Electron capture from hydrogen (n = 2) into Al¹²⁺ (n = 18)

An electron in ℝ³ has H = −½Δ − 13/r_A − 1/r_B in atomic units, with A and B fixed R apart. In ξ = (r_A+r_B)/R and η = (r_B−r_A)/R, the level 19xσ of AlH¹³⁺ has axial angular momentum m = 0, no node in ξ and 18 nodes in η, and 20yσ has one more in η (the names are those of the united atom). How close do their energies E come for 70 ≤ R ≤ 100?

Bounds are rounded outwards (lower ones down, upper ones up). Percentages and the tables' bounds on the gap come from the printed numbers.

A's n = 18 parabolic state with n₁ = 0, n₂ = 17 has E ≈ −0.2608 − 1/R − 459/(13R²) − 1353/R³, and B's n = 2 state with n₂ = 1 has E ≈ −1/8 − 13/R − 39/R² − 78/R³. To order 1/R these uncertified curves meet at 12/(11/81) = 88.4, and with all their terms at 87.4. Their combinations have 17 + 1 = 18 or 19 nodes in η.

With E = −2p²/R², 2r_Ar_B(H−E) is the sum of X = −∂(ξ²−1)∂ + p²(ξ²−1) − 14Rξ on ξ > 1 and Y = −∂(1−η²)∂ + p²(1−η²) − 12Rη on |η| < 1. Both levels use X's lowest eigenvalue α, with Y's 19th or 20th β. Those never coincide, so 19xσ and 20yσ can't cross. As α + β grows with p and vanishes at a level, the level is above a trial energy exactly when α + β > 0 there. On Laguerre and Legendre series, X and Y are diagonal plus a sum of squares. Dropping the squares beyond a cut gives exact floors under α and β, and zeroing the coefficients beyond it gives ceilings.
At R = 86.337 and p = 32.3764, 19xσ has α ≤ −1164.962 and β ≤ 1164.960, so α + β ≤ −0.002, and 20yσ has α ≥ −1164.963 and β ≥ 1164.966, so α + β ≥ 0.003. In Y, 1048(1−η²) − 1036η crests at η = −0.49 with the value 1304.0, 139.0 above 19xσ's β ≈ 1165.0, so the electron has to tunnel from B to A.

At 86.337, cuts at N Laguerre and L Legendre terms give:
N | L | 19xσ | 20yσ | apart by at least | time
3 | 42 | [−0.503, −0.281] | [−0.435, −0.263] | overlap | 30 ms
4 | 46 | [−0.317, −0.281] | [−0.286, −0.276] | overlap | 30 ms
4 | 50 | [−0.2823, −0.2812] | [−0.2813, −0.2809] | overlap | 30 ms
4 | 54 | [−0.281280, −0.281250] | [−0.281268, −0.281244] | overlap | 40 ms
5 | 58 | [−0.28125268, −0.28125249] | [−0.28124747, −0.28124727] | 0.00000502 | 40 ms
6 | 58 | [−0.28125253, −0.28125249] | [−0.28124731, −0.28124727] | 0.00000518 | 40 ms

From 70 to 100 the two trade places. The last column has each one's probability (uncertified) of being on B's side of the crest in Y's potential.
R | 19xσ | 20yσ | gap ≤ | on B
70 | [−0.320, −0.319] | [−0.294, −0.293] | 0.027 | 0.82, 0.02
86.33 | [−0.281264, −0.281263] | [−0.281253, −0.281252] | 1.2×10⁻⁵ | 0.94, 0.06
86.334 | [−0.2812568, −0.2812567] | [−0.2812501, −0.2812500] | 6.8×10⁻⁶ | 0.81, 0.19
86.337 | [−0.281252500, −0.281252499] | [−0.281247284, −0.281247283] | 5.22×10⁻⁶ | 0.49, 0.51
86.34 | [−0.2812499, −0.2812498] | [−0.2812430, −0.2812429] | 7.0×10⁻⁶ | 0.17, 0.83
86.345 | [−0.281247, −0.281246] | [−0.281235, −0.281234] | 1.3×10⁻⁵ | 0.04, 0.96
100 | [−0.277, −0.276] | [−0.260, −0.259] | 0.018 | <0.01, >0.99

A table says nothing between its rows, but the product RE falls as R grows, by the virial theorem. So on a stretch [x, y] the gap is at least (y × 20yσ's floor at y − x × 19xσ's ceiling at x)/y. For instance,
on [94.5, 100], (94.5×0.278 − 100×0.26)/100 ≥ 0.00271;
on [91.2, 94.5], (91.2×0.279 − 94.5×0.268)/94.5 ≥ 0.00125;
on [89.3, 91.2], (89.3×0.28 − 91.2×0.2726)/91.2 ≥ 0.00156;
on [86.33717, 86.33802], (86.33717×0.2812523 − 86.33802×0.281246)/86.33802 ≥ 3.53×10⁻⁶;
on [86.33634, 86.33717], (86.33634×0.2812532 − 86.33717×0.2812471)/86.33717 ≥ 3.39×10⁻⁶;
on [86.33542, 86.33634], (86.33542×0.2812545 − 86.33634×0.2812481)/86.33634 ≥ 3.40×10⁻⁶;
on [73.1, 79.1], (73.1×0.311 − 79.1×0.286)/79.1 ≥ 0.00140;
on [70, 73.1], (70×0.319 − 73.1×0.29)/73.1 ≥ 0.0154.
39 stretches prove a gap of at least 3.00×10⁻⁶, 57 stretches (2.8 s) prove 4.80×10⁻⁶, and 102 stretches (4.9 s) prove 5.15×10⁻⁶. So the least gap is in [5.15×10⁻⁶, 5.22×10⁻⁶], which fixes it to 1.4%; its top end is 0.0042% of hydrogen's n = 2 binding energy.

The slopes of the two series differ by 12/R² + 7.38/R³ − 3824/R⁴ = 0.00155 at R = 86.3. With that, Landau–Zener theory (no bound) gives even odds of capture in one passage at the radial speed π(5.22×10⁻⁶)²/(2 ln 2 × 0.00155) = 4.0×10⁻⁸.